A three-state model of the spin population of C5 in the anthraquinone radical anion, bounded by hand

The anthraquinone radical anion, C₁₄H₈O₂⁻, has the SMILES O=C1c2ccccc2C(=O)c2ccccc12 when neutral, whose order numbers its heavy atoms. It is held planar, with these (y, z) in Å and their images under y → −y and z → −z: O1 (−2.75, 0), C2 (−1.49, 0), C3 (−0.71, −1.24), C4 (−1.40, −2.48), C5 (−0.71, −3.68). Hydrogens lie on the outer bisectors, with C–H = 1.09 Å. Take the Coulomb Hamiltonian Ĥ of 15 of its 17 valence π electrons (94 electrons in all are frozen) in 10 orbitals: π₂² π₃² π₄² π₅² π₆² π₇² π₈² π₉¹ of Hartree–Fock (ROHF) in 6-31G, and the lowest 2 of the 7 virtual π combinations closest to the STO-3G space. A is the spin population of C5, n↑ − n↓ on that atom for the largest S_z, averaged over its D₂h images. Atomic orbitals are the valence STO-3G functions, projected on all valence π orbitals, inactive ones included, and Löwdin-orthogonalized.

Keep only the ROHF determinant Φ and the normalized parts π₅ → π₁₀ of ĤΦ and π₇ → π₉ of AΦ. In that order, rounding defines a finite model. With rows separated by semicolons, the energy above Φ's, in 0.01 Eh, is
H = [0, 4, 0; 4, 42, −3; 0, −3, 22],
and A = 0.02798 + 0.001B, with
B = [0, 47, 38; 47, 41, 0; 38, 0, 24].
Enclose ⟨B⟩ in the lowest eigenvector ψ of H, whose eigenvalue is E₀. Bounds are rounded outwards.

The bounds on s² and 2sΔ, and the second proof's energy U, are rounded up before they are used. Widths and the percentage come from the printed numbers.

Without its first row and column, H has Gershgorin discs that start at 42 − 3 = 39 and 22 − 3 = 19. By interlacing, its second eigenvalue is at least β = 19. The discs of B give −85 ≤ B ≤ 88. A trial vector with mean energy U and variance σ² is within an angle of ψ whose sine s obeys s² ≤ σ²/(σ² + (β − U)²). If B has mean b and variance Δ² in it, splitting ψ along and across it gives b − 2sΔ − s²(b + 85) ≤ ⟨B⟩ ≤ b + 2sΔ + s²(88 − b).

Φ itself has U = b = 0, σ² = 4² = 16 and Δ² = 47² + 38² = 3653. So s² ≤ 16/(16 + 19²) ≈ 0.0425, 2sΔ ≤ 25.0, and ⟨B⟩ lies in [−29, 29].

First-order perturbation theory gives (1, −4/42, 0/22), and 20 times that rounds to v = (20, −2, 0). Then v·v = 404, Hv = (−8, −4, 6) and Bv = (−94, 858, 760), so U = −152/404 ≈ −0.376238, σ² = 116/404 − U² ≈ 0.14557, b = −3596/404 ≈ −8.901 and Δ² = 1322600/404 − b² ≈ 3195. So s² ≤ 0.14557/(0.14557 + 19.376²) ≈ 0.000388, 2sΔ ≤ 2.23, and ⟨B⟩ lies in [−11.2, −6.6].

Correcting each entry but the first by its residual over H_ii − U gives (20, −2 + 4.8/42.4, −6/22.4), and 5 times that rounds to v = (100, −9, −1). Then v·v = 10082, Hv = (−36, 25, 5) and Bv = (−461, 4331, 3776), so U = −3830/10082 ≈ −0.3798849, σ² = 1946/10082 − U² ≈ 0.048705, b = −88855/10082 ≈ −8.813 and Δ² = 33228258/10082 − b² ≈ 3218. So s² ≤ 0.048705/(0.048705 + 19.38²) ≈ 0.000130, 2sΔ ≤ 1.30, and ⟨B⟩ lies in [−10.2, −7.5].

Correcting each entry but the first by its residual over H_ii − U gives (100, −9 − 21.6/42.4, −1 − 4.6/22.4), and 5 times that rounds to v = (500, −48, −6). Then v·v = 252340, Hv = (−192, 2, 12) and Bv = (−2484, 21532, 18856), so U = −96168/252340 ≈ −0.38110486, σ² = 37012/252340 − U² ≈ 0.0014342, b = −2388672/252340 ≈ −9.466 and Δ² = 825346016/252340 − b² ≈ 3181. So s² ≤ 0.0014342/(0.0014342 + 19.381²) ≈ 3.82×10⁻⁶, 2sΔ ≤ 0.221, and ⟨B⟩ lies in [−9.69, −9.24].

A second proof needs no gap. If H + λB − L is positive, its mean in ψ gives λ⟨B⟩ ≥ L − E₀ ≥ L − U, with U = −0.3811 from the last v. Each L is just under the lowest eigenvalue of H + λB, found numerically, at the best of 12 round λ of each sign. For λ = 0.001 and L = −0.39073 that matrix is [0.39073, 4.047, 0.038; 4.047, 42.43173, −3; 0.038, −3, 22.41473]. Eliminating from the last row up, exactly but shown rounded, leaves [0.390666, 4.052086; 4.052086, 42.030208], and finally 0.390666 − 4.052086²/42.030208 ≈ 8×10⁻⁶. All pivots are positive, so ⟨B⟩ ≥ (−0.39073 + 0.3811)/0.001 = −9.63.

For λ = −0.001 and L = −0.3718 that matrix is [0.3718, 3.953, −0.038; 3.953, 42.3308, −3; −0.038, −3, 22.3478]. Eliminating from the last row up, exactly but shown rounded, leaves [0.371735, 3.947899; 3.947899, 41.928076], and finally 0.371735 − 3.947899²/41.928076 ≈ 6×10⁻⁶. All pivots are positive, so ⟨B⟩ ≤ (−0.3718 + 0.3811)/(−0.001) = −9.3.

The second proof's interval is 1.4 times narrower than the first proof's best. Together they put ⟨B⟩ in [−9.63, −9.3], and this model's ⟨A⟩ in [0.01835, 0.01868]. Diagonalization (uncertified) gives E₀ = −0.38114, a second eigenvalue of 21.6 against β = 19, and ⟨B⟩ = −9.464, of whose size the width is 3.5%. With all ²B₁g states of these orbitals, ⟨A⟩ would be 0.0227; the bounds cover neither the truncation nor the rounding.